Consistent marginals for the spin-(1, ½) Heisenberg chain

Each cell n ∈ ℤ has spins aₙ and bₙ of lengths 1 and ½ (ħ = 1), and

H = Σₙ [aₙ·bₙ + bₙ·aₙ₊₁].

Bound the ground-state energy per cell, e, by requiring a cluster's density matrix to look translation invariant.

Gaps and percentages come from the printed, rounded numbers, unless stated otherwise.

On the consecutive sites a₁, b₁, a₂, b₂, a₃ (written a₁…a₃), sharing each term equally among its copies gives

K = (1/2) (a₁·b₁ + a₂·b₂ + b₁·a₂ + b₂·a₃),

whose translates add up to H. The lowest sectors of K begin at −1.175 for total spin 0 (4 multiplets), −1.344 for 1 (9) and −1.478282 for 2 (8). The lowest is a root of 32λ⁴ + 16λ³ − 42λ² + 7λ + 1. So e ≥ −1.47829 (bounds are verified and rounded outwards). Averaged over translations, the true state has the same reduced density matrix (marginal) on a₁b₁a₂ and a₂b₂a₃, and minimizing ⟨K⟩ under that condition raises the bound to −1.47534. To see what matters, each row below requires one more operator to have the same mean on all its copies in the cluster. Each was picked for its gain and simplicity, from up to 13 tried at that step.

operator | copies' means in the previous optimal density matrix | e ≥ | part of the full gain so far | lost if only this row is dropped (from unrounded values)
aₙ·bₙ | −0.775, −0.703 | −1.47611 | 74% | 98%
{aₙ·aₙ₊₁, aₙ₊₁·bₙ} (anticommutator) | −1.384, −1.418 | −1.47561 | 91% | 25%
aₙ·aₙ₊₁ | 0.927, 0.918 | −1.47535 | 99.7% | 9%

The multipliers of these conditions add terms that cancel between translates. Rounded, they give the certificate

K′ = 0.42 a₁·b₁ + 0.58 a₂·b₂ + 0.5 b₁·a₂ + 0.5 b₂·a₃ + 0.06 {a₁·a₂, a₂·b₁} − 0.06 {a₂·a₃, a₃·b₂} + 0.06 a₁·a₂ − 0.06 a₂·a₃.

The lowest sectors of K′ begin at −1.159 for total spin 0, −1.356 for 1 and −1.475351 for 2. So e ≥ −1.47536. The last row's −1.47535 uses the multipliers before rounding, and the full −1.47534 uses all the conditions, in separate certificates.

On a₁…b₃, equal shares give −1.5583, and equal marginals on a₁…b₂ and a₂…b₃ give −1.4626.

operator | copies' means in the previous optimal density matrix | e ≥ | part of the full gain so far | lost if only this row is dropped (from unrounded values)
aₙ·bₙ | −0.63, −0.53, −0.98 | −1.4757 | 86% | 71%
aₙ·bₙ₊₁ | −0.34, −0.58 | −1.4692 | 93% | 13%
aₙ·aₙ₊₁ | 0.935, 0.879 | −1.4629 | 99.7% | 7%

Rounded, the multipliers of these conditions give

K″ = 0.4 a₁·b₁ + 0.5 a₂·b₂ + 0.1 a₃·b₃ + 0.5 b₁·a₂ + 0.5 b₂·a₃ + 0.1 a₁·b₂ − 0.1 a₂·b₃ + 0.1 a₁·a₂ − 0.1 a₂·a₃.

The lowest sectors of K″ begin at −1.384 for total spin ½, −1.4695 for 3/2 and −1.436 for 5/2. So e ≥ −1.4695. The last row's −1.4629 uses the multipliers before rounding, and the full −1.4626 uses all the conditions, in separate certificates.

Matrix-product states of bond dimension χ give e ≤ −1.4475 (χ = 2), −1.45390 (χ = 4) and −1.45409 (χ = 8 to 32). The best product state found has −1.00000, so the correlation energy is about 0.45409. The table's three lower bounds impose no condition, equal means for the terms of H, and equal marginals. The gap from the third to −1.45409 is given relative to the correlation energy.

best cluster tried of each length | states | no condition | terms of H | marginals | gap | time
a₁b₁a₂ | 18 | −1.5 | −1.5 | −1.5 | 10% | 0.02 s
a₁…b₂ | 36 | −1.624 | −1.5 | −1.5 | 10% | 0.04 s
a₁…a₃ | 108 | −1.47829 | −1.4761 | −1.47534 | 4.7% | 0.06 s
a₁…b₃ | 216 | −1.5583 | −1.4757 | −1.4626 | 1.9% | 0.07 s
a₁…a₄ | 648 | −1.471 | −1.467 | −1.4562 | 0.46% | 0.2 s
a₁…b₄ | 1296 | −1.529 | −1.467 | −1.4561 | 0.44% | 0.3 s
a₁…a₅ | 3888 | −1.467 | −1.4620 | −1.45461 | 0.11% | 7 s

Hence −1.45461 ≤ e ≤ −1.45409. The lower bound comes from the marginals on a₁…a₅, by a separate certificate that is not printed. On a₁…a₅, operators outside H close 93% of the gap left at −1.4620.

uncertified mean | optimum on 5 spins | on 9 | trial state
aₙ·bₙ | −0.738 | −0.727 | −0.727
bₙ·aₙ₊₁ | −0.738 | −0.727 | −0.727
{aₙ·aₙ₊₁, aₙ₊₁·bₙ} | −1.403 | −1.325 | −1.321
aₙ·aₙ₊₁ | 0.923 | 0.860 | 0.857